The order of the low levels of BeLiHe⁷⁺ (line, R = 0.5 bohr)

Two electrons move in the continuum around fixed nuclei: Be, Li and He lie on a line in that order, with spacing R, where R = 0.5. In atomic units Ĥ = h₁ + h₂ + 1/r₁₂, with h = −∇²/2 − 4/r_Be − 3/r_Li − 2/r_He. Energies omit the nuclear repulsion, 6/0.5 + 12/0.5 + 8/1 = 44. The point group is C∞v, of whose rotations about the z axis only multiples of 45° are used to sort the states. Levels are numbered 1¹Σ⁺, 2¹Σ⁺, … in each sector. How much of their order can be proved?

Bounds are rounded outwards (lower ones down, upper ones up). Gaps come from the printed numbers.

The states of h below −1.94 are counted by the eigenvalues above 1 of its Birman–Schwinger kernel. Expanding that in 1950 Sturmians, with a bound on the rest, shows that eigenvalue number 31 is at most 0.965, so there are only 30: 10×σ + 6×π + 3×δ + φ. Gaussian orbitals |i⟩ approximate those, and 3×σ + 2×π more allow for correlation. Bounds on their residuals prove h ≥ Σ eᵢ|i⟩⟨i| − 1.94(1 − P), where P projects on all 37. These are the main ones used below, with their radius about the centre of charge, their mean inverse distance from each kind of centre (which shows where they sit) and their e:

orbital | √⟨r²⟩ | ⟨1/r_Be⟩ | ⟨1/r_Li⟩ | ⟨1/r_He⟩ | e
1σ | 0.442 | 3.42 | 3.03 | 1.42 | −17.239
2σ | 0.612 | 2.47 | 2.43 | 2.18 | −11.640
1π | 0.823 | 1.44 | 1.54 | 1.15 | −7.543
3σ | 1.03 | 1.27 | 1.71 | 1.51 | −6.768
4σ | 1.1 | 1.37 | 1.14 | 1.29 | −5.482
5σ | 1.5 | 0.98 | 0.95 | 0.89 | −4.596

Without repulsion a configuration has its bare energy, the sum of its e. A state with an electron outside P is only known to lie above −17.239 − 1.94 = −19.179, a ceiling on every bound from these orbitals. Bazley's projection restores part of the repulsion: by Cauchy–Schwarz, 1/r₁₂ is at least the operator that is (Q r₁₂ Q)⁻¹ on a set Q of configurations and 0 elsewhere, so that replacement lowers every level. Here Q holds all 1369 products, and the true Ĥ in the same space gives upper bounds (22 s). Each gap is relative to the level's distance below the one-electron ion at −17.237.

level | leading configuration (uncertified) | its bare energy | lower | upper | gap
1¹Σ⁺ | (1σ)² 99% | −17.239 − 17.239 = −34.478 | −32.276 | −32.106 | 1.1%
1³Σ⁺ | 1σ 2σ over 99% | −17.239 − 11.640 = −28.879 | −27.518 | −27.485 | 0.32%
2¹Σ⁺ | 1σ 2σ 97% | −17.239 − 11.640 = −28.879 | −26.821 | −26.611 | 2.2%
1³Π | 1σ 1π 99% | −17.239 − 7.543 = −24.782 | −23.550 | −23.515 | 0.56%
1¹Π | 1σ 1π 98% | −17.239 − 7.543 = −24.782 | −23.361 | −23.266 | 1.6%
2³Σ⁺ | 1σ 3σ 98% | −17.239 − 6.768 = −24.007 | −22.937 | −22.909 | 0.49%
3¹Σ⁺ | 1σ 3σ 95% | −17.239 − 6.768 = −24.007 | −22.744 | −22.637 | 2.0%
4¹Σ⁺ | 1σ 4σ 53% | −17.239 − 5.482 = −22.721 | −21.810 | −21.750 | 1.3%
3³Σ⁺ | 1σ 4σ 98% | −17.239 − 5.482 = −22.721 | −21.733 | −21.690 | 0.97%
5¹Σ⁺ | (2σ)² 49% | −11.640 − 11.640 = −23.280 | −21.501 | −21.299 | 5.0%
4³Σ⁺ | 1σ 5σ 98% | −17.239 − 4.596 = −21.835 | −21.031 | −21.003 | 0.74%

The same calculation puts every other level at −20.980 or above, so exactly 5·1 + 1·2 + 4·3 + 1·6 = 25 states lie lower, counting each level's spin and spatial degeneracy. The proved order is 1¹Σ⁺ < 1³Σ⁺ < 2¹Σ⁺ < 1³Π < 1¹Π < 2³Σ⁺ < 3¹Σ⁺ < 4¹Σ⁺ < 3³Σ⁺ < 5¹Σ⁺ < 4³Σ⁺.

Separate Temple–Lehmann bounds with correlated Gaussians narrow 1¹Σ⁺ to [−32.1160282, −32.1159626], 1³Σ⁺ to [−27.487756, −27.487633], 2¹Σ⁺ to [−26.62867, −26.62797] and 1³Π to [−23.519481, −23.518487].

Where one configuration makes up at least half of both a triplet and a singlet of the same symmetry, the best of these enclosures test Hund's rule. The means are those of the pure configuration in each spin:

configuration | levels | ⟨r₁₂⟩ | ⟨1/r₁₂⟩ | singlet − triplet | lower level
1σ 2σ | 1³Σ⁺, 2¹Σ⁺ | 0.818, 0.581 | 1.41, 2.39 | [0.858963, 0.859786] | triplet
1σ 1π | 1³Π, 1¹Π | 0.904, 0.809 | 1.30, 1.61 | [0.157487, 0.253481] | triplet
1σ 3σ | 2³Σ⁺, 3¹Σ⁺ | 1.06, 1.02 | 1.13, 1.45 | [0.165, 0.300] | triplet
1σ 4σ | 3³Σ⁺, 4¹Σ⁺ | 1.13, 1.12 | 1.05, 1.21 | [−0.120, −0.017] | singlet